Sums of squares for the gap of a qutrit chain with a matrix-product ground state

On an infinite chain with the states |0⟩, |1⟩, |2⟩, Ω has amplitudes ⋯A(s₁)A(s₂)⋯, where
A(0) = [[1,1], [0,3]]
A(1) = [[1,−2], [−3,−1]]
A(2) = [[1,−2], [3,1]]
In H = Σhᵢ, each h projects 2 adjacent sites on the kernel of their density matrix in Ω. Bound the bulk gap Δ.

All bounds are rounded outwards (lower ones down, upper ones up). The percentage width comes from the printed bounds, as does the percentage after “at least”, which is rounded down.

The entries of A(s₁)A(s₂) give the 2-site states that occur in Ω:
(1,1): |00⟩ − 2|01⟩ + 4|02⟩ + |10⟩ + 7|11⟩ − 5|12⟩ + |20⟩ + 7|21⟩ − 5|22⟩
(1,2): 4|00⟩ − 3|01⟩ − |02⟩ − 5|10⟩ − 4|12⟩ − 5|20⟩ − 4|22⟩
(2,1): −9|01⟩ + 9|02⟩ − 3|10⟩ − 6|12⟩ + 3|20⟩ + 6|22⟩
(2,2): 9|00⟩ − 3|01⟩ + 3|02⟩ − 6|10⟩ + 7|11⟩ + 5|12⟩ + 6|20⟩ − 7|21⟩ − 5|22⟩
They span 4 of 9 dimensions. Products of length 2 span all 2×2 matrices and 3 sites have exactly 4 zero-energy states. So on any longer stretch those differ only by their end indices, and Ω is the infinite chain's only one. The range of h is the orthogonal complement, spanned by these vectors:
2|01⟩ + 2|02⟩ − |11⟩ − |12⟩ − |21⟩ − |22⟩
|00⟩ − 2|01⟩ + 4|10⟩ + |11⟩ − 2|20⟩ − 2|21⟩
4|00⟩ + 2|01⟩ + |02⟩ + 2|10⟩ − |12⟩ − |20⟩ + 2|22⟩
2|00⟩ − 2|01⟩ − 2|02⟩ + |10⟩ − 3|11⟩ + 3|20⟩ + 2|21⟩ − |22⟩
2|00⟩ + |01⟩ − 3|02⟩ + |10⟩ − 4|12⟩ + 3|20⟩ − |21⟩ + |22⟩

The transfer map E(X) = ΣA(s)XA(s)ᵀ is [[3,−3,−3,9], [0,3,0,3], [0,0,3,3], [18,6,6,11]] on X₁₁,X₁₂,X₂₁,X₂₂. From (x − 3)(x − 21)(x² + 4x − 39) = 0 its top eigenvalue is λ = 21, with left eigenvector L = [[6,1], [1,6]] and right R = [[8,3], [3,18]]. The next in modulus is −8.56, so the correlation length is 1.11.

One site has density matrix [[430,−275,85], [−275,370,−80], [85,−80,334]]/1134. A single mode Σₓe^(ikx)(Oₓ − ⟨O⟩)Ω is orthogonal to Ω, so Δ is at most its energy f/S, where f and S are the Fourier sums over all x of ⟨O₀†HOₓ⟩ and of the connected Cₓ = ⟨O₀†Oₓ⟩. Cₓ and S come from unrounded values:
O | ⟨O⟩ | C₀, C₁, C₂ | f | k | S | Δ ≤
|0⟩⟨0| | 215/567 | 0.235, 0.0244, 0.00601 | 0.329 + 0.0412 cos k | 0 | 0.299 | 1.24
|0⟩⟨1| | −0.243 | 0.267, 0.0361, 0.0165 | 0.349 + 0.0447 cos k | 0 | 0.376 | 1.05
|0⟩⟨2| | 85/1134 | 0.289, 0.0567, 0.0173 | 0.340 + 0.0793 cos k | 0 | 0.436 | 0.962
|1⟩⟨0| | −0.243 | 0.320, 0.0361, 0.0165 | 0.442 + 0.0297 cos k | 0 | 0.429 | 1.10
|1⟩⟨1| | 185/567 | 0.220, 0.00465, −0.00202 | 0.3817 − 0.002152 cos k | 0 | 0.2262 | 1.68
|1⟩⟨2| | −40/567 | 0.290, −0.0726, 0.0337 | 0.330 − 0.0477 cos k | π | 0.547 | 0.691
|2⟩⟨0| | 85/1134 | 0.374, 0.0567, 0.0173 | 0.268 + 0.0528 cos k | 0 | 0.520 | 0.617
|2⟩⟨1| | −40/567 | 0.321, −0.0726, 0.0337 | 0.279 − 0.0416 cos k | π | 0.578 | 0.555
|2⟩⟨2| | 167/567 | 0.208, 0.0146, 0.00862 | 0.286 + 0.00831 cos k | 0 | 0.255 | 1.16
Optimizing a plane wave of one tensor B that replaces the A's on 1, 2, 3, 4, 5 sites (8, 24, 72, 216, 648 parameters, 2 s) gives Δ ≤ 0.1925, 0.18617, 0.18604, 0.18603, 0.18602 at k = π.

Lower bounds. Let εₘ be the least nonzero level of m consecutive terms with open ends. Terms more than 1 apart commute, so their products are ≥ 0, and ‖h‖ ≤ 1. Squaring the block and adding its translates, as Knabe did, then gives Δ ≥ (mεₘ − 1)/(m − 1), which no length below makes positive. Gosset and Mozgunov's weights j(m + 1 − j) on the terms give (25/21)(ε₄ − 1/5) at m = 4. More flexibly, a semidefinite program makes Σᵢⱼhᵢhⱼ/(m − |i − j|) − γΣhᵢ/m + Y⊗1 − 1⊗Y ≥ 0 on the block, where Y acts on the excited states of m − 1 terms, within each class of strings that they connect. Over all translates Y cancels and only distant products are missing, so H² ≥ γH and Δ ≥ γ.
m | largest matrix | εₘ ≥ | Gosset–Mozgunov | unknowns in Y | γ | seconds
2 | 27 | 0.2847 | none | 15 | fails (≈ −0.042) | 0.01
3 | 81 | 0.2737 | none | 276 | 0.1771 | 0.1
4 | 243 | 0.2433 | 0.0515 | 3003 | 0.18548 | 9

What mattered at m = 3. Each version of that inequality is limited by a worst block state (uncertified), whose products at distance 0, 1, … add up to about the best γ, in units of its energy. With Y = 0 it has 39, 51, 10% of its energy on successive terms, whereas Y forces equal shares.
version | products by distance | γ
Y = 0 | 1.000, −1.091, 0.013 | none
no products beyond distance 1 | 1.0000, −0.9326 | 0.0674
full | 1.000, −0.847, 0.024 | 0.1771

So 0.18548 ≤ Δ ≤ 0.18602, a width of 0.29% of the upper bound. The level ε₄ exceeds Δ by at least 30%. A ring of 9 sites has gap 0.210 (uncertified), but these bounds are for the infinite chain.